A Delsarte–Yudin test of orthogonal simplices with 8 and 9 vertices as a ground state of 1/r² on S¹⁴

N = 17 classical particles lie on the unit sphere in ℝ¹⁵, and r is the chord between two. The energy E sums 1/r² over all 136 pairs, and E₀ is its minimum. The candidate is the vertices of regular simplices of 8 and 9 points, centred at 0 in mutually orthogonal subspaces.

Bounds are rounded outwards (lower ones down, upper ones up). Unlike other decimals, differences from a bound (also as percentages) use its printed value.

The simplices contain 28 pairs with inner product −1/7 and 36 pairs with inner product −1/8, and the other 72 pairs are orthogonal.

With t = x·y = 1 − r²/2, a pair has f(t) = 1/(2 − 2t). The zonal polynomials of S¹⁴ are P₁ = t, P₂ = (15t² − 1)/14, P₃ = (17t³ − 3t)/14, P₄ = (323t⁴ − 102t² + 3)/224, P₅ = (399t⁵ − 190t³ + 15t)/224, … Decimals are calculated from unrounded values, and then rounded.
t | partners n (mean) | f | P₂ | P₃ | P₄ | P₅
−1/7 | 56/17 | 7/16 | −17/343 | 65/2401 | 79/16807 | −121/16807
−1/8 | 72/17 | 4/9 | −7/128 | 25/1024 | 869/131072 | −7097/1048576
0 | 144/17 | 1/2 | −1/14 | 0 | 3/224 | 0
So E/N = ½ Σ n f = 257/68. The candidate's structure factors S_k = 1 + Σ n P_k are S₁ = 0, S₂ = 1/13328, S₃ = 52359/43904, S₄ = 1.1570, S₅ = 0.94762, so it's a 1-design. Any configuration's S_k are sums of squares, and for h = Σ c_k P_k,
2E/N = 17c₀ − h(1) + Σ n (f − h) + Σ_(k≥1) c_k S_k.
A bound needs h ≤ f and c₁, c₂, … ≥ 0.

Interpolating f at its own −1/7, −1/7, −1/8, −1/8, 0, 0 gives Newton coefficients 7/16, 49/128, 49/144, 49/162, 49/162, 49/162, and h = 0.5387917 + 0.6017542 P₁ + 0.6034837 P₂ + (139573/264384) P₃ + (8428/26163) P₄ + (784/4617) P₅. It proves E₀/N ≥ 3.1977, and misses the candidate by (c₂S₂ + c₃S₃ + c₄S₄ + c₅S₅)/2 ≈ 0.582.

In an ideal 2-design, the 16 partners would have Σt = −1, Σt² = 2/15. Radau quadrature puts them at −1 and the root of 225t + 13, that is at −1, −0.0578, with weights 0.08, 15.92. Let h touch f nearby. The divided differences of f at −1, −1/15, −1/15 are
order 0: 1/4, 15/32, 15/32
order 1: 15/64, 225/512
order 2: 225/1024
Newton's products expand as
t + 1 = 1 + P₁
(t + 1)(t + 1/15) = 2/15 + (16/15) P₁ + (14/15) P₂
So h = 263/512 + (15/32) P₁ + (105/512) P₂. The slack f − h = (225/1024)(t + 1)(t + 1/15)²/(1 − t) is nonnegative on [−1, 1). Hence E₀/N ≥ (17c₀ − h(1))/2 = (17 × 263/512 − 19/16)/2, and
3.77246 ≤ E₀/N ≤ 3.77942.

These bounds differ by 0.00696, which is 1.3% of the 0.554 saved over random positions. Of the slack, 22.7% comes from t = −1/7, 17.7% from t = −1/8, 59.5% from t = 0 and 0.1% from S₂. The best of 100 numerical descents has the candidate's energy, to 0.01% of the gap, so its optimality is left open here.

Lower degrees give 3.764 (degree 1, contacts at −0.063).